Weighted cluster bounds for the Hubbard model on the kagome lattice at n = 1

Spin-½ electrons move on an infinite two-dimensional lattice with sites A, B and C in each cell. Each cell's bonds, with the far end's cell offset in brackets, are A–B, A–C, B–C, B–A(1,0), C–A(0,1), B–C(1,−1). Each site has four bonds.

  H = −Σ_bonds t T_ij + Σ_sites U d_i,

with T_ij = Σ_σ (c†_iσ c_jσ + h.c.), n_i = n_i↑ + n_i↓ and d_i = n_i↑ n_i↓. Here t = 1 and U = 3. There is n = 1 electron per site, and e is the ground-state energy per site. How well do clusters of 2 to 9 sites, and stars, bound e from below?

Bounds are rounded outwards (lower ones down, upper ones up), and levels are rounded down unless marked “about”. Unless stated otherwise, gaps and percentages come from the printed numbers.

Single bonds. Sharing each site's terms equally among its bonds writes H as a sum of two-site operators h.
  6 per cell: h = −T_12 + 0.75(d_1 + d_2). Its covalent and even ionic singlets form [[0, −2], [−2, 0.75]]. With N = 0 to 4 electrons the lowest levels are 0, −1, 0.375 − 0.125√265 ≥ −1.6599, −0.25 and 1.5.
A bond holds N = 2 on average, and that level lies on the levels' lower convex hull, so e ≥ 2 × [−1.6599] = −3.3198.

Stars. Give each site its own terms, with μ = 1.5, and half of each of its bonds. Its neighbours then enter through a single orbital 2, with hopping ½√(Σt²).
  Σt² = 4 × 1², so h = −T_12 + 3 d_1 − 1.5 n_1, with lowest levels 0, −2, −0.75 − 0.25√73 ≥ −2.8861, −2 and 0 for N = 0 to 4.
So e ≥ [3 × (−2.8861) + 1.5 × 3]/3 = −1.3861.

Upper bounds come from trial states. Uncorrelated sites, filled at random so as to minimize just the on-site terms, have energy 0. A Hartree–Fock state with no appreciable local spins and about equal densities on all sites gives e ≤ −0.9786. Separate strips holding 8/9 of the bonds, in matrix-product states of bond dimension 120, give e ≤ −0.9492. A gap is the distance from a lower bound to −0.9786, relative to the energy 0.9786 gained over the uncorrelated sites.

Anderson's clusters. Averaging a ground state over the lattice's symmetries keeps its energy and gives equivalent terms equal means. All sites are equivalent. So if a cluster operator h has the same total coefficient, for each type of term, as one cell of H − μ Σ n_i, then 3e − 3μ = ⟨h⟩, which is at least the lowest level λ of h over all sectors of particle number and Sᶻ. Each bound has its own best μ, and a cluster's means refer to a mixture of the lowest states of h with the right density. The table gives the lower bound on e when each total is shared equally, and when the shares are optimized. Sites are named by position, so B10 is site B of cell (1,0).
row | sites | shape | bonds | largest sector | equal weights | optimized | gap | seconds
(a) | A00 B00 C00 | triangle | 3 | 9 | −1.4235 | −1.4235 | 45% | <0.1
(b) | A00 B00 C00 A01 | triangle, one dangling site | 4 | 36 | −1.7746 | −1.4039 | 43% | 0.1
(c) | A01 B01 C01 C10 A11 | two triangles | 6 | 100 | −1.4012 | −1.3564 | 39% | 0.1
(d) | A01 B01 C01 A02 C10 A11 | two triangles, one dangling site | 7 | 400 | −1.5833 | −1.3529 | 38% | 0.7
(e) | A01 B01 C01 A10 B10 C10 A11 | three triangles | 9 | 1225 | −1.3840 | −1.3144 | 34% | 1
(f) | A01 B01 C01 A02 B02 C10 A11 C11 | two triangles, 6-ring | 10 | 4900 | −1.5402 | −1.3486 | 38% | 10
(g) | A01 B01 C01 A02 C10 A11 B11 C11 | three triangles, one dangling site | 10 | 4900 | −1.5112 | −1.3137 | 34% | 9
(h) | A01 B01 C01 A10 B10 C10 A11 B11 C11 | four triangles | 12 | 15876 | −1.3445 | −1.2256 | 25% | 26
With equal weights (b), (d), (f) and (g) each lose to some smaller cluster. Optimized, (e) with 7 sites beats every equal-weight row.

Number the sites as listed, from 1. Row (b) has bonds 12 13 23 34. Its optimized weights, at μ = 3, round to
  h = −1.88 T_12 − 3.94(T_13 + T_23)/2 − 0.18 T_34 + 5.53(d_1 + d_2)/2 + 3.54 d_3 − 0.07 d_4 − 5.8(n_1 + n_2)/2 − 3.29 n_3 + 0.09 n_4.
With 0, 1, 2, … electrons the lowest levels are about 0.00, −6.92, −12.98, −13.216, −13.214, −13.206, −12.88, −11.14, −9.00. The proved minimum gives e ≥ [−13.2164 + 3 × 3]/3 ≥ −1.4055. A separate certificate, not shown, has less rounded coefficients, and its own minimum over all particle numbers gives −1.4039.

Row (c) has bonds 12 13 23 24 25 45. Its optimized weights, at μ = 2.28, round to
  h = −5.01(T_12 + T_23 + T_24 + T_25)/4 − 0.99(T_13 + T_45)/2 + 4.02(d_1 + d_3 + d_4 + d_5)/4 + 4.98 d_2 − 3.51(n_1 + n_3 + n_4 + n_5)/4 − 3.33 n_2.
The levels are about 0.00, −5.04, −8.59, −9.85, −10.908, −10.909, −10.895, −10.37, −9.85, −8.02, −4.68. The proved minimum gives e ≥ [−10.9091 + 2.28 × 3]/3 ≥ −1.3564.

Row (d) has bonds 12 13 23 25 26 34 56. Its optimized weights, at μ = 2.28, round to
  h = −1.27 T_12 − 0.63 T_13 − 1.33 T_23 − 2.24(T_25 + T_26)/2 − 0.12 T_34 − 0.41 T_56 + 1.12 d_1 + 4.65 d_2 + 1.39 d_3 + 0.07 d_4 + 1.77(d_5 + d_6)/2 − 0.98 n_1 − 3.18 n_2 − 1.16 n_3 − 1.52(n_5 + n_6)/2.
The levels are about 0.00, −4.91, −8.48, −9.75, −10.83, −10.890, −10.901, −10.893, −10.72, −10.27, −9.58, −7.83, −4.68. The proved minimum gives e ≥ [−10.9007 + 2.28 × 3]/3 ≥ −1.3536. A separate certificate with less rounded coefficients gives −1.3529.

Row (e) has bonds 12 13 23 26 27 45 46 56 67. In its certificate, at μ = 1.9, h is the sum over rows of the coefficient times the average of the operators.
operators | equal share | mean at equal shares (uncertified) | optimized coefficient, rounded
T_ij, total −6:
  T_12, T_23, T_46, T_56 | 4/9 | 0.90 | −3.16
  T_13, T_45 | 2/9 | 1.05 | −0.43
  T_26 | 1/9 | 0.76 | −1.23
  T_27, T_67 | 2/9 | 1.14 | −1.18
d_i, total 9:
  d_1, d_3, d_4, d_5 | 4/7 | 0.20 | 2.07
  d_2, d_6 | 2/7 | 0.15 | 6.08
  d_7 | 1/7 | 0.21 | 0.85
n_i, total −5.7:
  n_1, n_3, n_4, n_5 | 4/7 | 1.05 | −1.69
  n_2, n_6 | 2/7 | 0.87 | −3.69
  n_7 | 1/7 | 1.04 | −0.32
The levels are about 0.00, −3.69, −6.64, −7.93, −9.09, −9.46, −9.642, −9.643, −9.643, −9.39, −9.14, −8.34, −7.32, −5.25, −2.40. The proved minimum gives e ≥ [−9.6433 + 1.9 × 3]/3 ≥ −1.3145. A separate certificate with less rounded coefficients gives −1.3144. Equal weights let ⟨T_27⟩ exceed ⟨T_26⟩ by 0.38, and the optimum brings both to about 0.94.

Reweighting (e) gains 0.0696, or 17% of its gap at equal weights. By the unrounded bounds of separate runs, reweighting only T_ij gives 44% of that gain, only n_i gives 32% and only d_i gives 8%. Reweighting all but T_ij gives 51%, all but n_i gives 49% and all but d_i gives 59%.

The gap 0.3358 of (e) splits among the terms of H by the difference of their uncertified means:
term | coefficient per site | mean in the bound | in the best trial state | part of the gap
T_ij | −2 | 0.9382 | 0.8643 | 0.148
d_i | 3 | 0.1874 | 0.2500 | 0.188

Result: −1.2256 ≤ e ≤ −0.9786, a gap of 25%. The lower bound comes from row (h), by a separate certificate that is not shown.